Temple's bound with a proved gap for a 16-site piece of the square lattice in the Hubbard model

The sites, with one orbital each, lie on a square grid:

 1   2   3   4   5   6
 7       8   9      10
11  12  13  14  15  16

The 19 nearest-neighbour bonds are 1–2–3–4–5–6, 8–9, 11–12–13–14–15–16, 1–7, 3–8, 4–9, 6–10, 7–11, 8–13, 9–14 and 10–16. The Hamiltonian is H = −t Σ hᵢⱼ + U Σ nᵢ↑nᵢ↓, where hᵢⱼ = Σσ (c†ᵢσ cⱼσ + h.c.) hops along a bond. Here t = 1 and U = 8, so energies are in units of t.

With four electrons and total spin 0, this finite lattice model has 5,440 multiplets, with energies E₀ ≤ E₁ ≤ …. We bound E₀ from both sides, using only products of the Hamiltonian with vectors.

Bounds are rounded outwards: lower ones (including Temple's ρ) down, and upper ones (the mean energies) up. Differences and percentages come from the printed numbers.

Temple's inequality says that a state with mean energy m and variance σ² gives E₀ ≥ m − σ²/(ρ − m), provided that m < ρ ≤ E₁. It follows from ⟨(H − E₀)(H − ρ)⟩ ≥ 0. A Ritz value for E₁ is an upper bound, so it can't serve as ρ. But the repulsion is positive, so no level Eⱼ falls as U grows, and at U = 0 all are known. The one-electron levels are ±2.6664, ±1.8294, ±1.8019, ±1.6715, ±1.2470, ±0.8110, ±0.4450 and ±0.3024. Listing their occupations from the lowest up, the free singlets begin:

level | occupations | energy
E₀ | 22 | −8.9916
E₁ | 211 | −8.9641
E₂ | 202 | −8.9366
E₃ | 2101 | −8.8337
E₄ | 2011 | −8.8062
E₅ | 2002 | −8.6758
E₆ | 21001 | −8.4092
E₇ | 20101 | −8.3817
E₈ | 20011 | −8.2513
E₉ | 121 | −8.1271
E₁₀ | 112 | −8.0996
E₁₁ | 1201 | −7.9967

The free E₁ gives ρ = −8.965, but at U = 8 the best trial state has m = −8.380387, which is above it. So start from E₁₁ ≥ −7.997 and raise U in steps, with the start and the steps planned from the numerical low spectrum up to the final U. Eⱼ ≥ x means that at most j levels lie below x, so finding i of them in a window under x leaves at most j − i below the window, there and at all larger U. Residuals verify each value to 10⁻⁴ (0.2 s in all, without the planning).

U | known | eigenvalues found below that | conclusion
0.4 | E₁₁ ≥ −7.997 | −8.0047, −8.01592 | E₉ ≥ −8.017
1 | E₉ ≥ −8.017 | −8.0246, −8.0572, −8.1450 | E₆ ≥ −8.146
2.4 | E₆ ≥ −8.146 | −8.1578 | E₅ ≥ −8.158
3.3 | E₅ ≥ −8.158 | −8.1687, −8.2287, −8.2752 | E₂ ≥ −8.276
4.7 | E₂ ≥ −8.276 | −8.2814 | E₁ ≥ −8.282

So ρ = −8.282 is valid at U = 8, whereas such a chain from E₉ or E₁₀ is estimated to end near −8.40 or −8.70. The trial states are Lanczos vectors grown from the free ground singlet, which has Σ⟨nᵢ↑nᵢ↓⟩ = 4×0.01358 + 4×0.00742 + 4×0.01885 + 2×0.01812 + 2×0.03438 = 0.26440, and so m ≈ −8.9916 + 8×0.26440. The tridiagonal matrix begins with −6.88, 4.00, 8.90, 4.28, 3.18 on its diagonal and 3.77, 4.42, 9.77, 4.94 beside it. Lehmann's bound is Temple's for the vector of the same Krylov space that makes it highest. Widths are shares of the 1.50 that m gains in all.

Lanczos steps | m ≥ E₀ | σ² | ρ − m | Temple | width | Lehmann | width
0 | −6.876 | 14.2 | −1.406 | no bound | – | no bound | –
1 | −8.053 | 1.74 | −0.229 | no bound | – | no bound | –
2 | −8.164 | 0.665 | −0.118 | no bound | – | no bound | –
3 | −8.264 | 0.362 | −0.018 | no bound | – | no bound | –
4 | −8.3099 | 0.206 | 0.0279 | −15.7 | 493% | −13.6 | 353%
6 | −8.3569 | 0.0700 | 0.0749 | −9.30 | 63% | −8.85 | 33%
8 | −8.370 | 0.0270 | 0.088 | −8.68 | 21% | −8.51 | 9.3%
10 | −8.3768 | 0.0102 | 0.0948 | −8.49 | 7.5% | −8.422 | 3.0%
12 | −8.379 | 0.00496 | 0.097 | −8.431 | 3.5% | −8.397 | 1.2%
15 | −8.3801 | 0.000707 | 0.0981 | −8.3874 | 0.49% | −8.3834 | 0.22%
20 | −8.380365 | 0.0000674 | 0.098365 | −8.38106 | 0.046% | −8.38059 | 0.015%
25 | −8.380387 | 0.0000074 | 0.098387 | −8.380463 | 0.0051% | −8.380413 | 0.0017%

Taking E₀ ≈ −8.380387, after 10 steps the upper bound is off by 0.0036 and Temple's by 0.11. The inequality allows the admixed states to sit at ρ, 0.0984 above E₀, while their typical excitation energy σ²/(m − E₀) is 0.0102/0.0036 ≈ 2.8. The numerical E₁ ≈ −8.139 in place of ρ would narrow Temple's last bracket by a factor of 2.45. Temple's last bound is −8.380463, and Lehmann's best gives −8.380413 ≤ E₀ ≤ −8.380387. This singlet is nondegenerate, with the next at least 0.098387 higher.